Freezing one spin at a time: a lower bound for a 2×8 ladder in the attractive Hubbard model

The 16 sites have one orbital each, and the 22 bonds are 1–2–…–8, 9–10–…–16, 1–9, 2–10, 3–11, 4–12, 5–13, 6–14, 7–15 and 8–16. The Hamiltonian is H = −t Σ hᵢⱼ + U Σ nᵢ↑nᵢ↓, where hᵢⱼ = Σσ (c†ᵢσ cⱼσ + h.c.) hops along a bond. Here t = 1 and U = −2, so energies are in units of t.

We bound E₀, the lowest energy of this finite lattice model with 14 electrons, from below using only 16×16 matrices.

Bounds are rounded outwards (lower ones down, upper ones up), unless marked “about”. Gaps and percentages come from the printed numbers.

The one-electron levels are ±2.8794, ±2.5321, ±2, ±1.3473, ±0.8794, ±0.6527, ±0.5321 and 0 (twice), so 14 free electrons close a shell below a gap of 0.5321. Minimizing the one-body part and the interaction separately gives about −35.65. From above, the best determinant found gives −27.865 and a matrix-product state of bond dimension 200 gives E₀ ≤ −28.884, a correlation energy of 1.019.

Every multiplet has a state with seven electrons of each spin. Write H = H↑ + H↓, where H↑ has the up spins' one-body terms and half of the interaction. The down electrons don't move in H↑ (a Falicov–Kimball model), so its minimum is found by freezing them on seven sites, lowering those by 1, and filling the lowest seven levels. H↓ has the same minimum. There are 11,440 patterns, in 2,860 symmetry classes, and all were bounded in interval arithmetic in 0.1 s. These are the lowest eight and the highest two. A bond is cut if just one of its ends holds a frozen electron.

frozen on | equivalent patterns | bonds cut | moving electrons there | energy ≥
{1, 3, 5, 8, 10, 12, 14} | 4 | 19 | 4.73 | −14.7706
{1, 3, 6, 8, 10, 12, 15} | 4 | 19 | 4.69 | −14.7604
{1, 3, 5, 7, 10, 12, 14} | 4 | 20 | 4.71 | −14.7198
{1, 3, 5, 8, 10, 12, 15} | 4 | 19 | 4.71 | −14.7196
{2, 4, 6, 8, 9, 11, 13} | 4 | 19 | 4.67 | −14.7102
{1, 3, 6, 8, 10, 12, 14} | 4 | 17 | 4.52 | −14.7009
{1, 3, 5, 6, 10, 12, 14} | 4 | 16 | 4.46 | −14.6916
{2, 3, 4, 6, 9, 11, 13} | 4 | 14 | 4.51 | −14.6907
{1, 2, 3, 4, 5, 7, 8} | 4 | 9 | 3.75 | −14.2098
{4, 5, 6, 7, 8, 9, 10} | 4 | 9 | 3.78 | −14.2070

With {1, 3, 5, 8, 10, 12, 14} frozen, the filled levels are −3.392, −2.989, −2.469, −1.936, −1.499, −1.353 and −1.133, and the next is −0.429. Before rounding, the filled levels add up to the table's first energy, so E₀ ≥ 2×(−14.7706) = −29.5412. That closes 90% of the distance from −35.65 to the upper bound and leaves 64% of the correlation energy.

Nothing yet makes the frozen and the moving electrons share one density, as the two spins do at Sᶻ = 0 in any multiplet. Adding Σ wᵢ(nᵢ↑ − nᵢ↓) to H↑ and subtracting it from H↓ leaves H unchanged, and keeps the halves mirror images. A moving electron now pays wᵢ and a frozen one −wᵢ. The table gives mean densities per spin and site for the pattern above, each rounded on its own, and tuned values of w, with w₁ = 0.

equivalent sites | frozen | moving | trial state | w
1, 8, 9, 16 | 1/2 | 0.44 | 0.41 | 0
2, 7, 10, 15 | 1/4 | 0.37 | 0.41 | 0.07
3, 6, 11, 14 | 1/2 | 0.47 | 0.52 | 0
4, 5, 12, 13 | 1/2 | 0.47 | 0.41 | 0.06

lowest patterns now | bonds cut | filled levels' sum ≥ | Σw over the pattern | energy ≥
{1, 3, 5, 8, 10, 12, 15} | 19 | −14.4892 | 0.26 | −14.7492
{1, 3, 6, 8, 10, 12, 15} | 19 | −14.5487 | 0.2 | −14.7487
{1, 3, 5, 7, 10, 12, 14} | 20 | −14.4871 | 0.26 | −14.7471
{1, 3, 5, 8, 10, 12, 14} | 19 | −14.5565 | 0.19 | −14.7465
{2, 4, 6, 7, 9, 11, 13} | 18 | −14.4597 | 0.26 | −14.7197
{2, 4, 6, 9, 11, 12, 13} | 14 | −14.4450 | 0.25 | −14.6950

So E₀ ≥ 2×(−14.7492) = −29.4984, and the gap shrinks by 7%, to 60% of the correlation energy. For other U and electron numbers N the same steps give:

U | N | a lowest pattern at w = 0 | bonds cut | E₀ ≥ | with tuned w | E₀ ≤ (determinant)
−4 | 14 | {1, 3, 5, 8, 10, 12, 14} | 19 | −39.901 | −39.875 | −36.670
0.5 | 14 | {1, 4, 8, 10, 12, 13, 15} | 15 | −20.276 | −20.212 | −20.105
2 | 14 | {1, 4, 8, 10, 12, 13, 15} | 15 | −17.037 | −16.955 | −15.507
4 | 14 | {1, 6, 8, 9, 12, 13, 15} | 14 | −14.296 | −14.231 | −11.078
8 | 14 | {1, 4, 7, 8, 9, 12, 15} | 10 | −11.665 | −11.428 | −7.250
16 | 14 | {1, 4, 5, 8, 9, 12, 16} | 9 | −9.952 | −9.747 | −5.721
−2 | 8 | {3, 7, 9, 13} | 11 | −20.477 | −20.474 | −19.517
−2 | 10 | {1, 4, 8, 11, 14} | 13 | −23.778 | −23.689 | −22.471
−2 | 12 | {3, 5, 8, 9, 12, 14} | 16 | −26.876 | −26.715 | −25.249
−2 | 16 | {2, 4, 6, 8, 9, 11, 13, 15} | 22 | −32.133 | −32.133 | −30.164
−2 | 18 | {1, 2, 4, 6, 8, 10, 11, 13, 15} | 19 | −33.542 | −33.499 | −31.865
−2 | 20 | {2, 3, 5, 7, 8, 9, 10, 12, 14, 15} | 16 | −34.876 | −34.715 | −33.249